Density-matrix conditions for an acyclic C₁₀H₁₂ non-Kekulé diradical in the Hubbard model

The molecule is C₁₀H₁₂, with the SMILES [CH2]C=C(C=C)C([CH2])=CC=C. Its 10 carbons, numbered in that order, have one π orbital each, and the nine bonds are 1–2–3–4–5, 6–7, 8–9–10, 3–6 and 6–8. The Hamiltonian is H = −t Σ hᵢⱼ + U Σ nᵢ↑nᵢ↓, where hᵢⱼ = Σσ (c†ᵢσ cⱼσ + h.c.) hops along a bond. Here t = 1 and U = 4, so energies are in units of t.

We bound E₀, the lowest energy of this finite lattice model with 10 π electrons and any spin, by minimizing ⟨H⟩ under conditions that every two-electron density matrix obeys. The dual solutions are verified in interval arithmetic.

Bounds are rounded outwards (lower ones down, upper ones up, after a tiny safety margin that can shift even round values). Gaps, gains and their percentages come from the printed numbers.

The Hückel levels are ±2.149, ±1.543, ±1 (twice) and 0 (twice), so 10 free electrons leave an open shell, with two in the two orbitals at 0. The best determinant found, with Sᶻ = 1, gives E₀ ≤ −4.196 and a Lanczos vector of spin 1 over 63,504 determinants gives E₀ ≤ −5.168, a correlation energy of 0.972.

Averaged over spin rotations and the symmetry (1↔5, 2↔4), the one- and two-electron density matrices have 1526 distinct entries, which fix ⟨H⟩ and are tied by ⟨Σnᵢ⟩ = 10 and ⟨c†c(Σnᵢ − 10)⟩ = 0. Condition D asks for ⟨A†A⟩ ≥ 0 for every combination A of products cc, which gives blocks of 55 singlet and 45 triplet pairs. Alone, it lets all 45 electron pairs take the ground state of two electrons with the one-body terms divided by 9. That energy is at least −0.4172 for a singlet and −0.4103 for a triplet, so E₀ ≥ 45×(−0.4172) = −18.7740. This puts 8.07 electrons in one orbital.

Q does the same for c†c†, and G for c†c less a constant, with 100 charge and 100 spin operators. T1 and T2 ask for ⟨A†A + AA†⟩ ≥ 0 with A made of ccc or of c†cc, in which three-electron terms cancel. Here their terms lie on at most two atoms or on one of the 10 connected triples. Symmetry splits the blocks further.

conditions | largest block | seconds | E₀ ≥ | gap/correlation energy
DQ | 39 | 2.9 | −7.710 | 262%
DG | 68 | 7.1 | −5.627 | 47%
DQG | 68 | 8.5 | −5.576 | 42%
DQG + T1 | 75 | 11 | −5.428 | 27%
DQG + T2 terms within a bond | 68 | 7.9 | −5.576 | 42%
DQG + T2 terms on any two atoms | 188 | 14 | −5.355 | 19%
DQG + T1 + T2 | 233 | 22 | −5.310 | 15%

The optima found violate the missing conditions by these lowest eigenvalues, for A with a unit vector of coefficients over distinct products of spin orbitals.

optimum | Q (singlet, triplet) | G (charge, spin) | T1 (spin ½, 3/2) | T2 (spin ½, 3/2)
D | −3.8, −3.8 | −13, −32 | −3.2, −2.5 | −19, −18
DQ | imposed | −0.65, −0.53 | −0.12, −0.066 | −0.63, −0.63
DG | −0.070, −0.0091 | imposed | −0.038, −0.023 | −0.053, −0.042
DQG | imposed | imposed | −0.021, −0.022 | −0.048, −0.041
DQG + T1 | imposed | imposed | imposed | −0.055, −0.025

A most violated T2 operator at the DQG optimum has 22%, 74% and 4% of its weight on one, two and three atoms. Of the 0.266 that T1 and T2 gain together, T1 alone brings 56% and T2 within bonds 0%. Taking one block out of DQG lowers its unrounded bound by 0.299 for G's spin block, 0.111 for G's charge block, 0.048 for D's singlets and 0.048 for Q's singlets, and by under 0.001 for D's triplets or Q's triplets. Some of the uncertified optimal moments compare with the symmetry-averaged trial state's as follows.

moment | DQ | DQG | all five | trial state
⟨n₁↑n₁↓⟩ | 0.044 | 0.064 | 0.068 | 0.069
⟨n₂↑n₂↓⟩ | 0.056 | 0.096 | 0.100 | 0.101
⟨n₃↑n₃↓⟩ | 0.048 | 0.096 | 0.109 | 0.112
⟨n₆↑n₆↓⟩ | 0.062 | 0.112 | 0.120 | 0.122
⟨n₇↑n₇↓⟩ | 0.042 | 0.054 | 0.058 | 0.060
⟨h₁₂⟩ | 1.436 | 1.194 | 1.203 | 1.226
⟨h₂₃⟩ | 0.841 | 0.850 | 0.832 | 0.796
⟨h₃₆⟩ | 0.710 | 0.785 | 0.795 | 0.750
⟨h₆₇⟩ | 1.239 | 1.013 | 1.018 | 1.033
⟨h₆₈⟩ | 0.847 | 0.875 | 0.864 | 0.834
⟨S₁·S₂⟩ | −1.179 | −0.504 | −0.478 | −0.494
⟨S₂·S₃⟩ | −0.519 | −0.250 | −0.243 | −0.215
⟨S₃·S₆⟩ | −0.354 | −0.208 | −0.205 | −0.184
⟨S₆·S₇⟩ | −0.938 | −0.392 | −0.364 | −0.367
natural occupation 4 | 1.850 | 1.700 | 1.689 | 1.677
natural occupation 5 | 1.000 | 1.000 | 0.999 | 1.000
natural occupation 6 | 1.000 | 1.000 | 0.999 | 1.000
natural occupation 7 | 0.150 | 0.300 | 0.312 | 0.323

As U varies, the first three rungs give these lower bounds.

U | best determinant | trial spin | E₀ ≤ | DQ | DG | DQG | last gap/correlation energy
−4 | −23.907 | 0 | −25.168 | −180.001 | −25.636 | −25.568 | 32%
1 | −9.090 | 1 | −9.257 | −9.856 | −9.336 | −9.321 | 38%
2 | −6.960 | 1 | −7.535 | −8.937 | −7.763 | −7.727 | 33%
4 | −4.196 | 1 | −5.168 | −7.710 | −5.627 | −5.576 | 42%
8 | −2.211 | 1 | −2.962 | −6.233 | −3.490 | −3.448 | 65%
16 | −1.120 | 1 | −1.544 | −4.649 | −1.933 | −1.918 | 88%